Bounds from concavity in the Hubbard model with correlated hopping on the staggered dimer ladder at n = 7/4

Spin-½ electrons move on an infinite one-dimensional lattice with sites A, B, C and D in each cell. Each cell's bonds, with the far end's cell offset in brackets, are of three types:
  α (strong legs): A–B, D–C(1), with t = 1, κ = 0.8
  β (weak legs): C–D, B–A(1), with t = 0.7, κ = 0.56
  γ (rungs): A–C, B–D, with t = 1, κ = 0.8
Each site has three bonds.

  H = Σ_bonds [−t T_ij + κ(X_ij + X_ji)] + Σ_sites U d_i,

with T_ij = Σ_σ (c†_iσ c_jσ + h.c.), n_i = n_i↑ + n_i↓, d_i = n_i↑ n_i↓ and X_ij = Σ_σ (c†_iσ c_jσ + h.c.) n_i,−σ. Here U = 1. There are n = 7/4 electrons per site, or 7 per cell, and e is the ground-state energy per site. What do energy bounds at other values of U prove about w = ⟨∂H/∂U⟩ per site, in any ground state at U = 1?

Bounds on e and w are rounded outwards (lower ones down, upper ones up), and a tiny safety margin can shift even round values. Gaps come from the printed numbers.

Here w = ⟨d_i⟩, averaged over equivalent terms. The ground state at U = 1 is a trial state at any other U, so e(U) ≤ e(1) + (U − 1)w. A lower bound at a larger U therefore limits w from below, and one at a smaller U from above.

Lower bounds come from Anderson's argument. In a symmetry-averaged state equivalent terms have equal means, so one cell of H − μ Σ n_i has the same mean as any cluster operator h with the same total coefficient for each type of term. That mean is at least the lowest level of h over all particle numbers. All sites are equivalent. The coefficients are optimized on the sites A0 B0 C0 D0, and then on A0 B0 C0 D0 A1 B1 C1 D1, there with T_ij and S_i·S_j allowed on further pairs (S_i the spin at i), in 7 s a point. Sites are named by position, so B1 is site B of cell 1. Upper bounds are from matrix-product states of bond dimension up to 56. The gap between the two is given relative to the energy that the upper bound gains over uncorrelated sites, filled at random so as to minimize just the on-site terms.

At U = 1, with sites numbered from 1 as listed, the coefficients on four sites, at μ = 1.83, round to
  h = −2 T_12 − 1.4 T_34 − 2(T_13 + T_24)/2 + 3.2(X_12 + X_21)/2 + 2.24(X_34 + X_43)/2 + 1.6(X_13 + X_24)/2 + 1.6(X_31 + X_42)/2 + 1.82(d_1 + d_2)/2 + 2.18(d_3 + d_4)/2 − 3.84(n_1 + n_2)/2 − 3.48(n_3 + n_4)/2.
With 0, 1, 2, … electrons the lowest levels are about 0.00, −4.60, −7.66, −8.21, −9.65, −9.96, −11.424, −11.430, −10.64. The proved minimum gives e ≥ [−11.4301 + 1.83 × 7]/4 ≥ 0.3449.

At U = 2, the coefficients on four sites, at μ = 2.82, round to
  h = −2 T_12 − 1.4 T_34 − 2(T_13 + T_24)/2 + 3.2(X_12 + X_21)/2 + 2.24(X_34 + X_43)/2 + 1.6(X_13 + X_24)/2 + 1.6(X_31 + X_42)/2 + 3.82(d_1 + d_2)/2 + 4.18(d_3 + d_4)/2 − 5.82(n_1 + n_2)/2 − 5.46(n_3 + n_4)/2.
The levels are about 0.00, −5.59, −9.63, −11.18, −12.63, −13.83, −15.348, −15.360, −14.56. The proved minimum gives e ≥ [−15.3601 + 2.82 × 7]/4 ≥ 1.0949.

The table's other lower bounds, including all those on 8 sites, come from separate certificates that are not shown. Unless stated otherwise, what follows uses the better lower bound in each row.
U | lower bound, 4 sites | lower bound, 8 sites | upper bound | uncorrelated sites | gap
0 | −0.4051 | −0.3628 | – | – | –
0.25 | −0.2176 | −0.1749 | – | – | –
0.5 | −0.0301 | 0.0129 | 0.0354 | 0.3750 | 6.6%
0.75 | 0.1574 | 0.2007 | – | – | –
1 | 0.3449 | 0.3884 | 0.4109 | 0.7500 | 6.6%
1.5 | 0.7199 | 0.7639 | – | – | –
2 | 1.0949 | 1.1392 | 1.1616 | 1.5000 | 6.6%
3 | 1.8449 | 1.8897 | – | – | –
4 | 2.5949 | 2.6400 | – | – | –

The chords from U = 1 are:
  to 0: w ≤ (0.4109 + 0.3628) ≤ 0.774
  to 0.25: w ≤ (0.4109 + 0.1749)/0.75 ≤ 0.782
  to 0.5: w ≤ (0.4109 − 0.0129)/0.5 ≤ 0.796
  to 0.75: w ≤ (0.4109 − 0.2007)/0.25 ≤ 0.841
  to 1.5: w ≥ (0.7639 − 0.4109)/0.5 ≥ 0.706
  to 2: w ≥ (1.1392 − 0.4109) ≥ 0.728
  to 3: w ≥ (1.8897 − 0.4109)/2 ≥ 0.739
  to 4: w ≥ (2.6400 − 0.4109)/3 ≥ 0.743
So 0.743 ≤ w ≤ 0.774, from U = 4 and 0. The trial state has 0.751 (uncertified). With four sites the range is 0.728 to 0.816. The short chord to 1.5 is not the best, and over so small a step the gap 0.0225 amounts to 0.045 in w.

At U = 0.5 the best chords go to 4 and 0: w ≥ (2.6400 − 0.0354)/3.5 ≥ 0.744 and w ≤ (0.0354 + 0.3628)/0.5 ≤ 0.797, against 0.751 in the trial state.
At U = 2 the best chords go to 4 and 0: w ≥ (2.6400 − 1.1616)/2 ≥ 0.739 and w ≤ (1.1616 + 0.3628)/2 ≤ 0.763, against 0.751 in the trial state.
These two ranges overlap, so they do not prove that w changes at all. Concavity also fills in the table: e(1.25) is at least the average of 0.3884 and 0.7639, so at least 0.5761, and at most 0.4109 + 0.25 × (0.774) ≤ 0.6044.